Ranking four arrangements of two electrons on charges 1, 1 and 1/2 at R = 3 bohr

Two electrons move in the continuum around fixed charges Z = 1, 1 and 1/2. In atomic units Ĥ is the sum of h = −∇²/2 − ΣZ/r for each electron and the Coulomb energies among the electrons and among the centres. With R = 3, the shapes are:
(a) X(1), X(2) and X(3) lie on a line in that order, with spacing R, with charges (1, 1, 1/2) (C∞v)
(b) X(1), X(2) and X(3) lie on a line in that order, with spacing R, with charges (1, 1/2, 1) (D∞h)
(c) X(1) and X(3) are each a distance R from X(2), at an angle of 90°, with charges (1, 1/2, 1) (C2v, in the yz plane)
(d) X(1), X(2) and X(3) form an equilateral triangle of side R, with charges (1, 1, 1/2) (C2v, in the yz plane)
How are their lowest singlets and triplets ordered?

Bounds are rounded outwards (lower ones down, upper ones up). Widths come from the printed bounds.

Each shape's own Coulomb energy, and certified bounds on its lowest one-electron levels, are:

shape | centres' energy | lower bounds on the levels of h
(a) | (1/2)/3 + 1/3 + (1/2)/6 ≈ 0.583 | 1σ −1.0389, 2σ −0.8303, 3σ −0.5224
(b) | 2·(1/2)/3 + 1/6 = 0.5 | 1σg −0.8782, 1σu −0.8250, 2σg −0.5629
(c) | 2·(1/2)/3 + 1/4.243 ≈ 0.569 | 1a₁ −0.9695, 1b₂ −0.8557, 2a₁ −0.5911
(d) | 2·(1/2)/3 + 1/3 ≈ 0.667 | 1a₁ −1.0956, 1b₂ −0.8624, 2a₁ −0.6380

The electrons' repulsion is positive, so filling those levels gives a lower bound, called bare. Bazley's bound restores part of the repulsion, by the Cauchy–Schwarz inequality 1/r₁₂ ≥ (Q r₁₂ Q)⁻¹ on a set Q of orbital pairs. Correlated Gaussians give the upper bound. If that lies below Bazley's bound ρ on the next level of the same symmetry (or a later one, if several are treated together), their residual, weighted by the inverse kinetic energy, gives a third lower bound (Temple and Lehmann). The lowest singlet has no node and so is totally symmetric, while for other spins the lower bounds are taken over every symmetry and Gaussians are tried in the likeliest. The leading configurations' weights are uncertified. Energies below include the centres' own, unrounded. Each enclosure's width is divided by the difference between the table's highest and lowest upper bounds, and braces group overlapping enclosures.

singlet | lowest found | bare | Bazley | best enclosure | width
(a) | ¹Σ⁺ (1σ)² 81% | −1.495 | −1.070 | [−1.0616373, −1.0616224] | 0.023%
(b) | ¹Σg⁺ (1σg)² 61% | −1.257 | −1.019 | [−1.01708013, −1.01707897] | 0.0018%
(c) | ¹A₁ (1a₁)² 76% | −1.370 | −1.039 | [−1.03388464, −1.03388115] | 0.0054%
(d) | ¹A₁ (1a₁)² 88% | −1.525 | −1.093 | [−1.08197927, −1.08197536] | 0.0060%

So (d) < (a) < (c) < (b), with (d) the lowest of these by at least 0.02033806. Of 6 comparisons with the upper bounds, the bare bounds settle 0, Bazley's 6 and the best 6. Without the centres' energy the order is (d) < (a) < (c) < (b).

triplet | lowest found | bare | Bazley | best enclosure | width
(a) | ³Σ⁺ 1σ 2σ 96% | −1.286 | −0.990 | [−0.9867848, −0.9867734] | 0.030%
(b) | ³Σu⁺ 1σg 1σu 97% | −1.204 | −1.014 | [−1.01204172, −1.01203942] | 0.0060%
(c) | ³B₂ 1a₁ 1b₂ 98% | −1.257 | −1.007 | [−1.00373363, −1.00373222] | 0.0037%
(d) | ³B₂ 1a₁ 1b₂ 97% | −1.292 | −0.979 | [−0.97345432, −0.97345216] | 0.0056%

So (b) < (c) < (a) < (d), with (b) the lowest of these by at least 0.00830579. Of 6 comparisons with the upper bounds, the bare bounds settle 0, Bazley's 6 and the best 6. Without the centres' energy the order is (d) < (c) < (a) < (b).